Temple's inequality by Wick ordering in two dimensions

(a) A particle in two dimensions has H = −∇² + V with V = x⁴ + x³y/2 + x²y²/2 + y⁴/5 + x² + y² (ħ²/2m = 1). E₀ is its lowest energy. Enclose E₀ from the mean and variance of H in a Gaussian.
(b) As in (a), with V = x⁴ + x³y/2 + x²y²/2 + y⁴/2 + x² + y².
(c) As in (a), with V = x⁴ + x³y/2 + x²y²/2 + y⁴ + x² + y².

Bounds are rounded outwards (lower ones down, upper ones up), and energy variances are rounded up. Gaps and percentages come from the rounded numbers as printed.

(a) The ground state is unchanged by every reversal of coordinates that keeps V; let E₁ be the next such level. With V₀ = 9x²/4 + 9y²/4,
  V − V₀ = (x² + xy/4 + y²/8 − 5/8)² + (59/320)(−10xy/59 + y² − 175/59)² + (43/236)(xy + 15/43)² − 175/86
V₀'s first such excited state is the one that grows as x² times its Gaussian, at 3/2 + 3/2 + 3 + 3 = 9, so E₁ ≥ 9 − 175/86 > 69/10 = ρ. If E₁ ≥ ρ, then (H − E₀)(H − ρ) ≥ 0, so a state of mean energy η < ρ and variance σ² gives Temple's bounds η − σ²/(ρ − η) ≤ E₀ ≤ η.

If a Gaussian φ² gives x the variance α, the Wick powers :x²: = x² − α, :x³: = x³ − 3αx and :x⁴: = x⁴ − 6αx² + 3α² are orthogonal, with ⟨(:xⁿ:)²⟩ = n!αⁿ. Mixed powers are their products. In them, the constant term of Hφ/φ is η and the rest gives σ².

Take φ = e^(−x² − y²/2), with variances (1/4, 1/2). Then
  Hφ/φ = x⁴ + x³y/2 + x²y²/2 + y⁴/5 − 3x² + 3
    = :x⁴: + (1/2):x³y: + (1/2):x²y²: + (1/5):y⁴: − (5/4):x²: + (3/8):xy: + (29/40):y²: + 53/20
  σ² = (3/32) + (1/2)²(3/64) + (1/2)²(1/16) + (1/5)²(3/2) + (5/4)²(1/8) + (3/8)²(1/8) + (29/40)²(1/2) ≤ 0.657
with 40% of that from :y²:. So η = 53/20 and E₀ ≥ 53/20 − 0.657/(69/10 − 53/20) = 21211/8500 > 2.495.

Take φ = e^(−9x²/10 − 3y²/5), with variances (5/18, 5/12). Then
  Hφ/φ = x⁴ + x³y/2 + x²y²/2 + y⁴/5 − 56x²/25 − 11y²/25 + 3
    = :x⁴: + (1/2):x³y: + (1/2):x²y²: + (1/5):y⁴: − (73/200):x²: + (5/12):xy: + (179/900):y²: + 559/216
  σ² = (625/4374) + (1/2)²(625/11664) + (1/2)²(625/11664) + (1/5)²(625/864) + (73/200)²(25/162) + (5/12)²(25/216) + (179/900)²(25/72) ≤ 0.254
with 56% of that from :x⁴:. So η = 559/216 and E₀ ≥ 559/216 − 0.254/(69/10 − 559/216) > 2.529.

So 2.529 ≤ E₀ ≤ 2.588, a gap of 2.3% of the zero-point energy. Numerically (uncertified) E₀ ≈ 2.5668. On the same scale the lower bounds 2.495 and 2.529 miss it by 2.8% and 1.5%, and the upper bounds 2.650 and 2.588 by 3.2% and 0.83%.

(b) With V₀ = 9x²/4 + 9y²/4,
  V − V₀ = (x² + xy/4 − 5/8)² + (1/2)(y² − 5/4)² + (7/16)(xy + 5/14)² − 275/224
V₀'s first such excited state is the one that grows as x² times its Gaussian, at 3/2 + 3/2 + 3 + 3 = 9, so E₁ ≥ 9 − 275/224 > 77/10 = ρ.

Take φ = e^(−x² − y²), with variances (1/4, 1/4). Then
  Hφ/φ = x⁴ + x³y/2 + x²y²/2 + y⁴/2 − 3x² − 3y² + 4
    = :x⁴: + (1/2):x³y: + (1/2):x²y²: + (1/2):y⁴: − (11/8):x²: + (3/8):xy: − (17/8):y²: + 45/16
  σ² = (3/32) + (1/2)²(3/128) + (1/2)²(1/64) + (1/2)²(3/32) + (11/8)²(1/8) + (3/8)²(1/16) + (17/8)²(1/8) ≤ 0.937
with 60% of that from :y²:. So η = 45/16 and E₀ ≥ 45/16 − 0.937/(77/10 − 45/16) > 2.620.

Take φ = e^(−5x²/6 − 3y²/4), with variances (3/10, 1/3). Then
  Hφ/φ = x⁴ + x³y/2 + x²y²/2 + y⁴/2 − 16x²/9 − 5y²/4 + 19/6
    = :x⁴: + (1/2):x³y: + (1/2):x²y²: + (1/2):y⁴: + (17/90):x²: + (9/20):xy: − (1/10):y²: + 811/300
  σ² = (243/1250) + (1/2)²(27/500) + (1/2)²(1/25) + (1/2)²(8/27) + (17/90)²(9/50) + (9/20)²(1/10) + (1/10)²(2/9) ≤ 0.321
with 61% of that from :x⁴:. So η = 811/300 and E₀ ≥ 811/300 − 0.321/(77/10 − 811/300) > 2.639.

So 2.639 ≤ E₀ ≤ 2.704, a gap of 2.4% of the zero-point energy. Numerically (uncertified) E₀ ≈ 2.6832. On the same scale the lower bounds 2.620 and 2.639 miss it by 2.4% and 1.6%, and the upper bounds 2.813 and 2.704 by 4.8% and 0.78%.

(c) With V₀ = 9x²/4 + 9y²/4,
  V − V₀ = (x² + xy/4 − y²/4 − 5/8)² + (15/16)(xy/15 + y² − 5/6)² + (14/15)(xy + 25/112)² − 975/896
V₀'s first such excited state is the one that grows as x² times its Gaussian, at 3/2 + 3/2 + 3 + 3 = 9, so E₁ ≥ 9 − 975/896 > 79/10 = ρ.

Take φ = e^(−x² − y²), with variances (1/4, 1/4). Then
  Hφ/φ = x⁴ + x³y/2 + x²y²/2 + y⁴ − 3x² − 3y² + 4
    = :x⁴: + (1/2):x³y: + (1/2):x²y²: + :y⁴: − (11/8):x²: + (3/8):xy: − (11/8):y²: + 93/32
  σ² = (3/32) + (1/2)²(3/128) + (1/2)²(1/64) + (3/32) + (11/8)²(1/8) + (3/8)²(1/16) + (11/8)²(1/8) ≤ 0.679
with 35% of that from :x²:. So η = 93/32 and E₀ ≥ 93/32 − 0.679/(79/10 − 93/32) > 2.770.

Take φ = e^(−7x²/8 − 7y²/8), with variances (2/7, 2/7). Then
  Hφ/φ = x⁴ + x³y/2 + x²y²/2 + y⁴ − 33x²/16 − 33y²/16 + 7/2
    = :x⁴: + (1/2):x³y: + (1/2):x²y²: + :y⁴: − (23/112):x²: + (3/7):xy: − (23/112):y²: + 559/196
  σ² = (384/2401) + (1/2)²(96/2401) + (1/2)²(64/2401) + (384/2401) + (23/112)²(8/49) + (3/7)²(4/49) + (23/112)²(8/49) ≤ 0.366
with 44% of that from :x⁴:. So η = 559/196 and E₀ ≥ 559/196 − 0.366/(79/10 − 559/196) > 2.779.

So 2.779 ≤ E₀ ≤ 2.853, a gap of 2.6% of the zero-point energy. Numerically (uncertified) E₀ ≈ 2.8273. On the same scale the lower bounds 2.770 and 2.779 miss it by 2.0% and 1.7%, and the upper bounds 2.907 and 2.853 by 2.8% and 0.91%.